Boundary terms in a cluster bound for the t–J model on a chain with four-rings, hexagons and four sites per cell at n = 7/8

Spin-½ electrons move on an infinite one-dimensional lattice with sites A, B, C and D in each cell, and the operators c are projected so that no site is doubly occupied. Each cell's bonds, with the far end's cell offset in brackets, are of four types:
  α: A–B, B–D(1)
  β: A–C, D–C(1)
  γ: A–D
  δ: B–B(1)
Coordination numbers are 3 for A and D, 4 for B, and 2 for C.

  H = Σ_bonds [−t T_ij + J(S_i·S_j − (1/4) n_i n_j)],

with T_ij = Σ_σ (c†_iσ c_jσ + h.c.), n_i = n_i↑ + n_i↓ and S_i the spin at i. Here t = 1 and J = 1. There are n = 7/8 electrons per site, or 7/2 per cell, and e is the ground-state energy per site.

Take the cluster B0 A1 B1 D1 A2 B2 C2 D2, with sites numbered 1 to 8 in that order. Sites are named by position, so B1 is site B of cell 1. Which equalities between the means of equivalent operators raise its lower bound on e most, starting from equal weights?

Bounds are rounded outwards (lower ones down, upper ones up). Gaps and percentages come from the printed numbers.

Averaging a ground state over the lattice's symmetries keeps its energy and gives equivalent terms equal means. The equivalent sites are A ~ D. So if a cluster operator h has the same total coefficient, for each type of term, as one cell of H − μ Σ n_i, then 4e − 3.5μ = ⟨h⟩, which is at least the lowest level λ of h over all sectors of particle number and Sᶻ. Each bound has its own best μ, and a cluster's means refer to a mixture of the lowest states of h with the right density. The cluster has the bonds α 14 23 38 56, β 47 57, γ 24 58, δ 13 36. Equal weights give
  h = −0.5(T_13 + T_14 + T_23 + T_24 + T_36 + T_38 + T_56 + T_58) − (T_47 + T_57) + 0.5(S_1·S_3 + S_1·S_4 + S_2·S_3 + S_2·S_4 + S_3·S_6 + S_3·S_8 + S_5·S_6 + S_5·S_8) − 0.125(n_1 n_3 + n_1 n_4 + n_2 n_3 + n_2 n_4 + n_3 n_6 + n_3 n_8 + n_5 n_6 + n_5 n_8) + (S_4·S_7 + S_5·S_7) − 0.25(n_4 n_7 + n_5 n_7) − μ[0.5(n_2 + n_4 + n_5 + n_8) + (1/3)(n_1 + n_3 + n_6) + n_7],
and e ≥ −1.0232 at μ ≈ 0.46. The largest sector has 560 states. Some of the means that should agree are (uncertified)
  T_14 0.217, T_23 0.240;
  S_1·S_4 −0.210, S_2·S_3 −0.245;
  n_2 0.863, n_4 0.882.

Upper bounds come from trial states. Uncorrelated sites, filled at random, have energy −147/512. A Fermi sea with one fixed spin direction on each site in a quadrupled cell (hardly any net spin, densities that differ by up to 0.66 on equivalent sites) gives e ≤ −0.7509. Matrix-product states of bond dimension 16, 40 and 100 give e ≤ −0.9475, −0.9595 and −0.9618. A gap is the distance from a lower bound to −0.9618, relative to the energy −147/512 + 0.9618 ≈ 0.6747 gained over the uncorrelated sites.

If operators F and G are equivalent in the lattice, a multiple of F − G may be added to h, and the best one forces ⟨F⟩ = ⟨G⟩. Below, operators are averaged over the permutations generated by (1 6)(2 8)(4 5). We write S_ij = ½ c†_i σ c_j + h.c. (σ being the Pauli matrices). For the five types of operator whose means disagree most, among simple ones on up to three orbitals, imposing just the most violated relation gives
  n_4 T_12 − n_2 T_34, with mean 0.354: e ≥ −1.0173;
  T_12 − T_34, with mean 0.351: e ≥ −1.0173;
  n_3 T_12 − n_1 T_34, with mean 0.340: e ≥ −1.0173;
  S_3·S_4 − S_1·S_2, with mean 0.189: e ≥ −1.0181;
  S_4·S_13 − S_2·S_13, with mean 0.188: e ≥ −1.0158.
Each step below makes such trials and keeps the best, reoptimizing all coefficients. An arrow is a translation, and ~ another symmetry.
step | F | G | their sites | ⟨F⟩, ⟨G⟩ before | both after | lower bound | its rise as a share of the starting gap
1 | S_4·S_13 | S_2·S_13 | D1 B0 B1 ~ A1 B0 B1 | 0.011, −0.177 | −0.011 | −1.0158 | 12%
2 | n_2 | n_4 | A1 ~ D1 | 0.934, 0.845 | 0.869 | −1.0132 | 4.2%
3 | S_3·S_14 | S_1·S_23 | B1 B0 D1 ~ B0 A1 B1 | −0.024, −0.050 | −0.031 | −1.0123 | 1.5%
4 | n_4 S_1·S_2 | n_2 S_3·S_4 | D1 B0 A1 ~ A1 B1 D1 | 0.136, 0.094 | 0.118 | −1.0092 | 5.0%
5 | n_1 T_23 | n_3 T_14 | B0 A1 B1 ~ B1 B0 D1 | 0.202, 0.084 | 0.144 | −1.0081 | 1.8%
6 | T_34 | T_12 | B1 D1 ~ B0 A1 | 0.014, −0.037 | 0.005 | −1.0071 | 1.6%
7 | n_4 T_12 | n_2 T_34 | D1 B0 A1 ~ A1 B1 D1 | −0.002, −0.015 | −0.005 | −1.0060 | 1.8%
8 | S_2·S_3 | S_1·S_4 | A1 B1 ~ B0 D1 | −0.218, −0.239 | −0.220 | −1.0058 | 0.3%
9 | n_1 n_2 n_4 | n_2 n_3 n_4 | B0 A1 D1 ~ A1 B1 D1 | 0.684, 0.672 | 0.681 | −1.0055 | 0.5%
10 | n_3 T_24 | n_1 T_24 | B1 A1 D1 ~ B0 A1 D1 | 0.190, 0.185 | 0.187 | −1.0052 | 0.5%
11 | S_3·S_24 | S_1·S_24 | B1 A1 D1 ~ B0 A1 D1 | −0.005, −0.021 | −0.013 | −1.0049 | 0.5%
12 | n_1 S_2·S_4 | n_3 S_2·S_4 | B0 A1 D1 ~ B1 A1 D1 | −0.266, −0.269 | −0.268 | −1.0049 | 0%

Steps 1, 3, 4, 5, 6, 7, 9, 10, 11 and 12 bring in operators that h did not contain. Rounded to three decimals, the final certificate, at μ = 0.389, adds to h
  0.729(S_4·S_13 − S_2·S_13) + 0.272(n_2 − n_4) + 0.851(S_3·S_14 − S_1·S_23) + 0.888(n_4 S_1·S_2 − n_2 S_3·S_4) − 0.096(n_1 T_23 − n_3 T_14) + 1.212(T_34 − T_12) + 0.974(n_4 T_12 − n_2 T_34) + 0.05(S_2·S_3 − S_1·S_4) + 0.226(n_1 n_2 n_4 − n_2 n_3 n_4) + 0.496(n_3 T_24 − n_1 T_24) + 0.173(S_3·S_24 − S_1·S_24) + 0.171(n_1 S_2·S_4 − n_3 S_2·S_4).
With 0, 1, 2, … electrons the lowest levels are about 0.00, −2.02, −3.47, −4.51, −5.27, −5.363, −5.381, −5.381, −5.381. The proved minimum gives e ≥ [−5.3810 + 0.389 × 3.5]/4 ≥ −1.0049.

Optimizing the weights of H's terms imposes 5 relations and gives −1.0210. Whole families add to that:
family | more relations | lower bound | share of that gap closed
+ n_k S_i·S_j | 6 | −1.0093 | 20%
+ S_k·S_ij | 6 | −1.0107 | 17%
+ n_k T_ij | 6 | −1.0132 | 13%
+ T_ij | 1 | −1.0140 | 12%
+ S_i·S_j | 1 | −1.0152 | 10%
+ n_i n_j | 1 | −1.0165 | 7.6%
+ n_k n_i n_j | 2 | −1.0165 | 7.6%
+ the families on up to two orbitals together | 3 | −1.0130 | 14%
+ the families on up to three orbitals together | 23 | −1.0039 | 29%
The single families' largest mismatches at the optimized weights are n_2 S_3·S_4 0.101 against n_4 S_1·S_2 −0.004; S_4·S_13 0.011 against S_2·S_13 −0.174; n_4 T_12 0.242 against n_2 T_34 −0.093; T_12 0.267 against T_34 −0.071; S_3·S_4 0.113 against S_1·S_2 −0.077; n_3 n_4 0.739 against n_1 n_2 0.715; n_2 n_3 n_4 0.637 against n_1 n_2 n_4 0.613.
The last row took 0.8 s from a warm start, and the twelve chosen relations reach 95% of its gain over their starting point.

The gap 0.0421 of the best bound splits among the terms of H by the difference of their uncertified means:
term | coefficient per site | mean in the bound | in the best trial state | part of the gap
T_ij on α bonds | −0.5 | 0.15148 | 0.16808 | −0.008
S_i·S_j on α bonds | 0.5 | −0.21324 | −0.22622 | −0.006
n_i n_j on α bonds | −0.125 | 0.79316 | 0.77019 | 0.003
T_ij on β bonds | −0.5 | 0.27579 | 0.24129 | 0.017
S_i·S_j on β bonds | 0.5 | −0.30716 | −0.31010 | −0.001
n_i n_j on β bonds | −0.125 | 0.71347 | 0.73736 | −0.003
T_ij on γ bonds | −0.25 | 0.21899 | 0.19424 | 0.006
S_i·S_j on γ bonds | 0.25 | −0.29867 | −0.25118 | 0.012
n_i n_j on γ bonds | −0.0625 | 0.74645 | 0.75510 | −0.001
T_ij on δ bonds | −0.25 | 0.13284 | 0.14851 | −0.004
S_i·S_j on δ bonds | 0.25 | −0.31979 | −0.22322 | 0.024
n_i n_j on δ bonds | −0.0625 | 0.83931 | 0.78499 | 0.003

Result: −1.0039 ≤ e ≤ −0.9618, a gap of 6.2%. The lower bound comes from adding the families on up to three orbitals together, by a separate certificate that is not shown. The best mean-field energy found, −0.7509, is too high by 0.2109 to 0.2530.